Casimir bounds for a Heisenberg magnet on an infinite triangular tube

Site i has spin sᵢ and spin vector Sᵢ (ħ = 1). H is the sum of h over all shifts of the site numbers by multiples of 3. Enclose the ground-state energy per cell, e₀, for
  (a) h = S₁·S₂ + S₁·S₃ + 2S₁·S₄ + S₂·S₃ + 2S₂·S₅ + 2S₃·S₆, with all spins 2
  (b) h = 2S₁·S₂ + 2S₁·S₃ + S₁·S₄ + 2S₂·S₃ + S₂·S₅ + S₃·S₆, with all spins 5/2
  (c) h = −S₁·S₂ − S₁·S₃ + S₁·S₄ − S₂·S₃ + S₂·S₅ + S₃·S₆, with all spins 3/2

(a) Giving each term its own lowest eigenvalue, e₀ ≥ −54. Larger blocks can do better, and the addition of angular momenta solves some of them. Translates of a term count as the same term.

If the spins of two groups of sites add up to p ≥ q, the scalar product of their spin vectors is at least −q(p + 1). Allowing stars (a site with some of its neighbours), write h as the sum of the left sides in
  (1/2)S₄·(S₁ + S₇) ≥ −(1/2)·2·5 = −5
  (1/2)S₄·(S₁ + S₅ + S₆ + S₇) ≥ −(1/2)·2·9 = −9
  (1/2)S₅·(S₂ + S₈) ≥ −5
  (1/2)S₅·(S₂ + S₄ + S₆ + S₈) ≥ −9
  (1/2)S₆·(S₃ + S₉) ≥ −5
  (1/2)S₆·(S₃ + S₄ + S₅ + S₉) ≥ −9
The shared terms add up: (1/2)·2 + (1/2)·2 = 2 for S₁·S₄, S₂·S₅, S₃·S₆; 1/2 + 1/2 = 1 for S₁·S₂, S₁·S₃, S₂·S₃. So e₀ ≥ −42.

Over all pairs of a group with total spin S, Σ Sᵢ·Sⱼ = [S(S+1) − Σ sᵢ(sᵢ+1)]/2. Allowing fully connected groups, write h as the sum of the left sides in
  S₄·(S₁ + S₇) ≥ −2·5 = −10
  S₅·(S₂ + S₈) ≥ −10
  S₆·(S₃ + S₉) ≥ −10
  S₁·S₂ + S₁·S₃ + S₂·S₃ ≥ (0 − 3·6)/2 = −9
Here 1·2 = 2 for S₁·S₄, S₂·S₅, S₃·S₆. So e₀ ≥ −39. Allowing bipartite blocks (two groups with every bond between them) gains nothing.

For an upper bound, take coherent spins in a plane, with sites 1 to 3 at 0°, 240°, 120°, turning by 180° per cell. Each bond gives its coupling times sᵢsⱼ times a cosine. Leaving out any zeros, ⟨h⟩ = 4·(−1/2) + 4·(−1/2) + 8·(−1) + 4·(−1/2) + 8·(−1) + 8·(−1) = −30.

Hence −39 ≤ e₀ ≤ −30, a gap of 30% of the trial energy's depth below the spectrum's mean (at 0).

(b) Term by term, e₀ ≥ −315/4.

Allowing stars, write h as the sum of the left sides in
  (1/2)S₁·(S₂ + S₃) ≥ −(1/2)·(5/2)·6 = −15/2
  (1/2)S₄·(S₁ + S₅ + S₆ + S₇) ≥ −(1/2)·(5/2)·11 = −55/4
  (1/2)S₂·(S₁ + S₃) ≥ −15/2
  (1/2)S₅·(S₂ + S₄ + S₆ + S₈) ≥ −55/4
  (1/2)S₃·(S₁ + S₂) ≥ −15/2
  (1/2)S₆·(S₃ + S₄ + S₅ + S₉) ≥ −55/4
Here 1/2 + 1/2 + 1/2 + 1/2 = 2 for S₁·S₂, S₁·S₃, S₂·S₃; (1/2)·2 = 1 for S₁·S₄, S₂·S₅, S₃·S₆. So e₀ ≥ −255/4 = −63.75.

Allowing fully connected groups, write h as the sum of the left sides in
  (1/2)S₄·(S₁ + S₇) ≥ −15/2
  (1/2)S₅·(S₂ + S₈) ≥ −15/2
  (1/2)S₆·(S₃ + S₉) ≥ −15/2
  2[S₁·S₂ + S₁·S₃ + S₂·S₃] ≥ 2(3/4 − 3·(35/4))/2 = −51/2
Here (1/2)·2 = 1 for S₁·S₄, S₂·S₅, S₃·S₆. So e₀ ≥ −48. Allowing bipartite blocks gains nothing.

For an upper bound, take coherent spins in a plane, with sites 1 to 3 at 0°, 240°, 120°, turning by 180° per cell. Then ⟨h⟩ = (25/2)·(−1/2) + (25/2)·(−1/2) + (25/4)·(−1) + (25/2)·(−1/2) + (25/4)·(−1) + (25/4)·(−1) = −75/2 = −37.5.

Hence −48 ≤ e₀ ≤ −37.5, a gap of 28% of the trial energy's depth below the spectrum's mean (at 0).

(c) Term by term, e₀ ≥ −18.

Allowing stars, write h as the sum of the left sides in
  −S₁·S₂ ≥ −9/4
  −S₁·S₃ ≥ −9/4
  −S₂·S₃ ≥ −9/4
  (1/2)S₄·(S₁ + S₇) ≥ −(1/2)·(3/2)·4 = −3
  (1/2)S₅·(S₂ + S₈) ≥ −3
  (1/2)S₆·(S₃ + S₉) ≥ −3
Here (1/2)·2 = 1 for S₁·S₄, S₂·S₅, S₃·S₆. So e₀ ≥ −63/4 = −15.75. Allowing fully connected groups gains nothing. Allowing bipartite blocks gains nothing.

For an upper bound, take the state, repeated every six sites, with
  S₁ᶻ = S₂ᶻ = S₃ᶻ = −3/2, S₄ᶻ = S₅ᶻ = S₆ᶻ = 3/2
A bond between separate factors of the state gives ⟨Sᵢᶻ⟩⟨Sⱼᶻ⟩. Two cells give e₀ ≤ [−(−3/2)·(−3/2) − (−3/2)·(−3/2) + (−3/2)·(3/2) − (−3/2)·(−3/2) + (−3/2)·(3/2) + (−3/2)·(3/2) − (3/2)·(3/2) − (3/2)·(3/2) + (3/2)·(−3/2) − (3/2)·(3/2) + (3/2)·(−3/2) + (3/2)·(−3/2)]/2 = −27/2 = −13.5.

Hence −15.75 ≤ e₀ ≤ −13.5, a gap of 17% of the trial energy's depth below the spectrum's mean (at 0).